Boundary terms in a cluster bound for the infinite-U Hubbard model on the two-leg ladder at n = 1/4

Spin-½ electrons move on an infinite one-dimensional lattice with sites A and B in each cell, and the operators c are projected so that no site is doubly occupied. Each cell's bonds, with the far end's cell offset in brackets, are of two types:
  α (legs): A–A(1), B–B(1), with t = 1
  β (rungs): A–B, with t = 2
Each site has three bonds.

  H = −Σ_bonds t T_ij,

with T_ij = Σ_σ (c†_iσ c_jσ + h.c.) and n_i = n_i↑ + n_i↓. There are n = 1/4 electrons per site, or 1/2 per cell, and e is the ground-state energy per site.

Take the cluster A0 B0 A1 B1 A2 B2 A3, with sites numbered 1 to 7 in that order. Sites are named by position, so B1 is site B of cell 1. Which equalities between the means of equivalent operators raise its lower bound on e most, starting from equal weights?

Bounds are rounded outwards (lower ones down, upper ones up). Gaps and percentages come from the printed numbers.

Averaging a ground state over the lattice's symmetries keeps its energy and gives equivalent terms equal means. All sites are equivalent. So if a cluster operator h has the same total coefficient, for each type of term, as one cell of H − μ Σ n_i, then 2e − 0.5μ = ⟨h⟩, which is at least the lowest level λ of h over all sectors of particle number and Sᶻ. Each bound has its own best μ, and a cluster's means refer to a mixture of the lowest states of h with the right density. The cluster has the bonds α 13 24 35 46 57, β 12 34 56. Equal weights give
  h = −0.4(T_13 + T_24 + T_35 + T_46 + T_57) − (2/3)(T_12 + T_34 + T_56) − μ[(2/7)(n_1 + n_2 + n_3 + n_4 + n_5 + n_6 + n_7)],
and e ≥ −0.9445 at μ ≈ −2.98. The largest sector has 210 states. Some of the means that should agree are (uncertified)
  T_13 0.457, T_24 0.463, T_35 0.469, T_46 0.436, T_57 0.261;
  T_12 0.499, T_34 0.527, T_56 0.556;
  n_1 0.257, n_2 0.258, n_3 0.298, n_4 0.297, n_5 0.320, n_6 0.265, n_7 0.056.

Upper bounds come from trial states. Uncorrelated sites, filled at random, have energy 0. A Fermi sea with one fixed spin direction on each site (a net spin of 0.12 per site) gives e ≤ −0.8183. Matrix-product states of bond dimension 16, 40 and 100 give e ≤ −0.8474, −0.8493 and −0.8496. A gap is the distance from a lower bound to −0.8496, relative to the energy 0.8496 gained over the uncorrelated sites.

If operators F and G are equivalent in the lattice, a multiple of F − G may be added to h, and the best one forces ⟨F⟩ = ⟨G⟩. For the five types of operator whose means disagree most, among simple ones on up to three orbitals, imposing just the most violated relation gives
  n_5 − n_7, with mean 0.264: e ≥ −0.9087;
  T_14 − T_67, with mean 0.212: e ≥ −0.9315;
  T_35 − T_57, with mean 0.208: e ≥ −0.9357;
  T_25 − T_47, with mean 0.172: e ≥ −0.9348;
  T_15 − T_37, with mean 0.170: e ≥ −0.9355.
Each step below makes such trials and keeps the best, reoptimizing all coefficients. An arrow is a translation, and ~ another symmetry.
step | F | G | their sites | ⟨F⟩, ⟨G⟩ before | both after | lower bound | its rise as a share of the starting gap
1 | n_5 | n_7 | A2 → A3 | 0.320, 0.056 | 0.202 | −0.9087 | 38%
2 | n_4 | n_7 | B1 ~ A3 | 0.306, 0.202 | 0.243 | −0.9035 | 5.5%
3 | n_3 T_56 | n_7 T_56 | A1 A2 B2 ~ A3 A2 B2 | 0.086, 0.026 | 0.056 | −0.8977 | 6.1%
4 | n_3 T_47 | n_2 T_16 | A1 B1 A3 ~ B0 A0 B2 | 0.064, 0.035 | 0.050 | −0.8961 | 1.7%
5 | n_2 T_36 | n_3 T_67 | B0 A1 B2 ~ A1 B2 A3 | 0.100, 0.069 | 0.083 | −0.8947 | 1.5%
6 | T_14 | T_45 | A0 B1 ~ B1 A2 | 0.422, 0.389 | 0.403 | −0.8942 | 0.5%
7 | n_5 T_24 | n_6 T_13 | A2 B0 B1 ~ B2 A0 A1 | 0.096, 0.084 | 0.091 | −0.8940 | 0.2%
8 | n_5 T_12 | n_7 T_34 | A2 A0 B0 → A3 A1 B1 | 0.110, 0.098 | 0.104 | −0.8937 | 0.3%
9 | T_36 | T_14 | A1 B2 → A0 B1 | 0.421, 0.402 | 0.408 | −0.8935 | 0.2%

At step 3 the largest mismatch, 0.091 between T_13 and T_46, would have gained 0.0022, against 0.0058 for the one kept. Steps 3, 4, 5, 6, 7, 8 and 9 bring in operators that h did not contain. Rounded to three decimals, the final certificate, at μ = −2.77, adds to h
  0.192(n_5 − n_7) + 0.172(n_4 − n_7) + 0.397(n_3 T_56 − n_7 T_56) + 0.307(n_3 T_47 − n_2 T_16) + 0.078(n_2 T_36 − n_3 T_67) + 0.076(T_14 − T_45) + 0.109(n_5 T_24 − n_6 T_13) + 0.125(n_5 T_12 − n_7 T_34) + 0.051(T_36 − T_14).
With 0, 1, 2, … electrons the lowest levels are about 0.00, −0.402, −0.402, −0.29, 0.29, 1.64, 3.25, 5.54. The proved minimum gives e ≥ [−0.4020 − 2.77 × 0.5]/2 = −0.8935.

Optimizing the weights of H's terms imposes 12 relations and gives −0.8941. Whole families, with S_i the spin at i and S_ij = ½ c†_i σ c_j + h.c. (σ being the Pauli matrices), add to that:
family | more relations | lower bound | share of that gap closed
+ n_k T_ij | 77 | −0.8926 | 3.4%
+ n_i n_j | 14 | −0.8926 | 3.4%
+ S_k·S_ij | 77 | −0.8927 | 3.1%
+ S_i·S_j | 14 | −0.8928 | 2.9%
+ T_ij | 8 | −0.8931 | 2.2%
+ the families on up to two orbitals together | 36 | −0.8925 | 3.6%
The single families' largest mismatches at the optimized weights are n_3 T_27 0.090 against n_6 T_27 0.078; n_2 n_3 0.038 against n_6 n_7 0.031; S_6·S_27 −0.059 against S_3·S_27 −0.068; S_6·S_7 −0.023 against S_2·S_3 −0.029; T_26 0.369 against T_37 0.350.
The families n_k n_i n_j and n_k S_i·S_j, with 102 relations in all, gain next to nothing alone and have no row. The last row took 0.7 s from a warm start, and the nine chosen relations reach 98% of its gain over their starting point.

The gap 0.0429 of the best bound splits among the terms of H by the difference of their uncertified means:
term | coefficient per site | mean in the bound | in the best trial state | part of the gap
T_ij on α bonds | −1 | 0.417 | 0.372 | 0.045
T_ij on β bonds | −1 | 0.475 | 0.477 | −0.002

Result: −0.8925 ≤ e ≤ −0.8496, a gap of 5.0%. The lower bound comes from adding the families on up to two orbitals together, by a separate certificate that is not shown. The best mean-field energy found, −0.8183, is too high by 0.0313 to 0.0742.